Ground-state bootstrap of a soft mode with two components

On the whole of ℝ², with ħ = 1, H = ½(p_x² + p_y²) + V and
  V = −0.5(x² + y²) + (x² + y²)² − 3x²y² + 0.5(x² + y²)³ + 0.5(x³ − 3xy²).
Bound the ground energy E₀ on both sides.

Bounds, including derived ones, are rounded outwards (lower ones down, upper ones up). Widths, growth factors and percentages come from the printed numbers, and keep two significant digits.

Expanded, V = 0.5x⁶ + 1.5x⁴y² + 1.5x²y⁴ + 0.5y⁶ + x⁴ − x²y² + y⁴ + 0.5x³ − 1.5xy² − 0.5x² − 0.5y². The ground state is invariant under y → −y. The partial derivatives of V are
  V_x = 3x⁵ + 6x³y² + 3xy⁴ + 4x³ − 2xy² + 1.5x² − 1.5y² − x
  V_y = 3x⁴y + 6x²y³ + 3y⁵ − 2x²y + 4y³ − 3xy − y
Stationarity, ⟨[H, O]⟩ = 0, gives
  O = xp_x: ⟨p_x²⟩ = 3⟨x⁶⟩ + 6⟨x⁴y²⟩ + 3⟨x²y⁴⟩ + 4⟨x⁴⟩ − 2⟨x²y²⟩ + 1.5⟨x³⟩ − 1.5⟨xy²⟩ − ⟨x²⟩
  O = yp_y: ⟨p_y²⟩ = 3⟨x⁴y²⟩ + 6⟨x²y⁴⟩ + 3⟨y⁶⟩ − 2⟨x²y²⟩ + 4⟨y⁴⟩ − 3⟨xy²⟩ − ⟨y²⟩
  O = p_x: 3⟨x⁵⟩ + 6⟨x³y²⟩ + 3⟨xy⁴⟩ + 4⟨x³⟩ − 2⟨xy²⟩ + 1.5⟨x²⟩ − 1.5⟨y²⟩ − ⟨x⟩ = 0
So E₀ = ⟨ε⟩, with ε = 2x⁶ + 6x⁴y² + 6x²y⁴ + 2y⁶ + 3x⁴ − 3x²y² + 3y⁴ + 1.25x³ − 3.75xy² − x² − y².

Every state has ⟨O†O⟩ ≥ 0, and the ground state also has ⟨O†[H, O]⟩ ≥ 0, as O cannot lower its energy. For O = ∂_x + W, with a polynomial W, these are ⟨P⟩ ≥ 0 and ⟨N⟩ ≥ 0, where
  P = xV_x + W² − W_x, N = ½V_xx − 2WV_x + 0.5|∇W|², and likewise in the other variables.

From below:
  O = ∂_x + 1.3x + 0.2x² − 0.37y² + 0.87x³ + 0.14xy²: P₁ = 3.7569x⁶ + 6.2436x⁴y² + 3.0196x²y⁴ + 0.348x⁵ − 0.5878x³y² − 0.1036xy⁴ + 6.302x⁴ − 1.784x²y² + 0.1369y⁴ + 2.02x³ − 2.462xy² − 1.92x² − 0.14y² − 0.4x − 1.3
  O = ∂_y + 1.2y − 0.41xy + 0.34x²y + 0.92y³: P₂ = 3.1156x⁴y² + 6.6256x²y⁴ + 3.8464y⁶ − 0.2788x³y² − 0.7544xy⁴ − 1.0159x²y² + 6.208y⁴ − 3.984xy² − 0.34x² − 2.32y² + 0.41x − 1.2
  ε − 0.5P₁ − 0.5P₂ = 0.12155x⁶ + 1.3204x⁴y² + 1.1774x²y⁴ + 0.0768y⁶ − 0.174x⁵ + 0.4333x³y² + 0.429xy⁴ − 0.151x⁴ − 1.60005x²y² − 0.17245y⁴ + 0.24x³ − 0.527xy² + 0.13x² + 0.23y² − 0.005x + 1.25
This equals 1.234 + Σ vᵀGv, where the positive pivots of G's Gaussian elimination show that it is a sum of squares:
  v = (xy², x³, y², x², x, 1), G = [0.6726, 0.1262, 0.15489, −0.1129, −0.2737, −0.04165; 0.1262, 0.12155, 0.06795, −0.087, −0.1226, 0.01646; 0.15489, 0.06795, 0.07555, −0.05972, −0.09855, −0.0039; −0.1129, −0.087, −0.05972, 0.0942, 0.10354, −0.01897; −0.2737, −0.1226, −0.09855, 0.10354, 0.16794, −0.0025; −0.04165, 0.01646, −0.0039, −0.01897, −0.0025, 0.016], pivots ≈ 0.67, 0.098, 0.024, 0.029, 6.3×10⁻⁴, 0.0026
  v = (y³, x²y, xy, y), G = [0.0768, 0.2524, 0.05961, −0.124; 0.2524, 1.068, 0.2616, −0.5007; 0.05961, 0.2616, 0.06819, −0.1233; −0.124, −0.5007, −0.1233, 0.2378], pivots ≈ 0.077, 0.24, 0.0038, 6.8×10⁻⁴
Hence E₀ ≥ 1.234.

Give weight 1 to x and y and weight 3 to each momentum. Both conditions, for all O up to a total weight, and stationarity, for products of two such O, form a semidefinite program in the moments. Its least and greatest ⟨H⟩ bound E₀, and its duals are checked exactly. The width between the bounds is relative to the zero-point energy, E₀ − min V ≈ 1.63.

constraints | free moments | lower | upper | width | seconds
⟨V⟩ with position moments only | 15 | −0.3033 | none | — | 0.02
weight 3, without ⟨O†[H, O]⟩ ≥ 0 | 14 | 1.250 | none | — | 0.02
weight 3 (12 operators) | 19 | 1.250 | 2.01 | 0.47 | 0.05
weight 4 (21 operators) | 34 | 1.301 | 1.341 | 0.025 | 0.1
weight 5 (33 operators) | 52 | 1.3242 | 1.3269 | 0.0017 | 0.3
weight 6 (51 operators) | 70 | 1.325501 | 1.325591 | 5.5×10⁻⁵ | 0.9
weight 7 (75 operators) | 97 | 1.32553523 | 1.32553543 | 1.2×10⁻⁷ | 3

Trial states give E₀ ≤ 1.338 (Hartree product) and E₀ ≤ 1.32553533 (44 oscillator states a variable). The bootstrap's upper bound passes the first at weight 5.

With constraints left out at weight 5, each bound's distance from the opposite end of the best interval, [1.32553523, 1.32553533], grows by the factor in brackets:

restriction | lower | upper
momenta appear in no product | 1.3188 (×5.0) | 1.84 (×380)
no O above weight 3 mixes variables | 1.296 (×22) | 1.49 (×120)
⟨O†[H, O]⟩ ≥ 0 only to weight 4, stationarity kept | 1.3241 (×1.1) | 1.3342 (×6.3)
no O of weight 5 acts on x | 1.311 (×11) | 1.340 (×11)
no O of weight 5 acts on y | 1.310 (×12) | 1.339 (×9.9)

The same constraints bound other means. The further columns are uncertified.

mean of | certified at weight 5 | a loose optimum at weight 3, without ⟨O†[H, O]⟩ ≥ 0 | Hartree product state
x | [0.0067, 0.0106] | 0.042 | 0.015
x² | [0.2490, 0.2511] | 0.28 | 0.25
y² | [0.2501, 0.2517] | 0.27 | 0.25
x²y² | [0.05876, 0.05958] | 0.081 | 0.061
x⁴ | [0.1614, 0.1632] | 0.16 | 0.16
p_x² | [1.0602, 1.0632] | 1.05 | 1.07

The covariance of x² and y² is in [−0.0045, −0.0026], so they are anticorrelated. A Gaussian with variances 0.23 and 0.23 gives E₀ ≤ 1.4135, above the best upper bound by 5.4% of the zero-point energy. The harmonic approximation min V + ½Σω, with min V ≈ −0.303 and ω ≈ 2.37, 2.66, gives 2.212, which is provably too high.